Quantum bond vibrations in the anion of benzene, C₆H₆⁻

In a Su–Schrieffer–Heeger model without Coulomb terms, 7 π electrons in all, each of spin ½, move on 6 carbon atoms, bonded along 1–2–3–4–5–6–1. The one-electron matrix h has −t on each of the 6 bonds, and each t is the coordinate of its own untruncated oscillator, with the potential (t − 1)²/κ and the quantum ω. In units of an unstrained bond's hopping, κ = 0.6 and ω = 0.2. Enclose the ground energy E, counted from the free oscillators' zero-point energy.

Bounds are rounded outwards (lower ones down, upper ones up), and both terms of a bond's energy are rounded so as to lower it. The tables' gaps come from the printed numbers.

At t = 1, det(x + h) = (x − 1)²(x + 1)²(x − 2)(x + 2). The occupied Hückel levels are −2.000, −1.000, −1.000, 1.000, the last singly, which give −7.000. A Lewis structure that doubles 1–6, 2–3, at t = 1.6, gives E ≤ −2·2.6 = −5.2.

At any geometry the electrons' energy is at least −tr|X| + μ, with X = h − μ, and tr|X| ≤ tr(A + XA⁻¹X)/2 for every matrix A > 0. That is quadratic in the t's, so H lies above a set of softened harmonic oscillators. For μ = 0 and a diagonal A, each atom adds −A/2. A bond gains −ct², with c the mean of 1/A on its two atoms, and its ground energy is −c/(1 − κc) + (ω/2)(√(1 − κc) − 1).
A = 2, as in McClelland's bound, gives E ≥ −6·1 − 6(0.7143 + 0.0164) = −10.3842.

From above, relaxing the bonds to t = 1 + κp, with p the bond order, moves the levels to −2.70, −1.46, −1.24, 1.24, at an elastic cost of 1.285. From the unrounded levels, that determinant gives E ≤ −8.280, and mixing in states with one phonon and one electron–hole pair gives E ≤ −8.332 (20 ms). The tables give upper minus lower bound relative to the upper bound's gain over Hückel, here 1.332. The choice A = |X|, with μ at the Fermi level, makes the inequality exact at one geometry, but here μ lies on the half-filled level, so |X| is singular. The first row is worked above, and the last bound is a separate certificate with a full matrix A.
A | E ≥ | gap
a number | −10.3842 | 154%
optimized (6 ms) | −8.789 | 34%

The optimized A leaves frequencies of 0.37, 0.48, 0.48, 0.66, 0.66, 0.73 times ω. Against the determinant it loses 0.509, 49% of that in the potential's minimum and 51% in zero-point energy, while the phonon admixture gains 0.052. Uncertified:
bonds | relaxed t | mean t in the lower bound
1–2, 2–3, 4–5, 5–6 | 1.41 | 1.35
1–6, 3–4 | 1.24 | 1.35

one change | range of relaxed t | E ≥, optimized A | E ≤ | gap
ω = 0.03 | as above | −8.532 | −8.291 | 19%
ω = 0.3 | as above | −8.911 | −8.350 | 42%
ω = 0.5 | as above | −9.118 | −8.380 | 53%
ω = 1 | as above | −9.537 | −8.435 | 77%
κ = 0.1 | 1.04 to 1.07 | −7.398 | −7.226 | 76%
κ = 0.2 | 1.08 to 1.13 | −7.696 | −7.449 | 55%
κ = 0.3 | 1.12 to 1.20 | −7.978 | −7.671 | 46%
κ = 1.2 | 1.46 to 1.82 | −10.370 | −9.644 | 27%
κ = 1.5 | 1.57 to 2.02 | −11.163 | −10.297 | 26%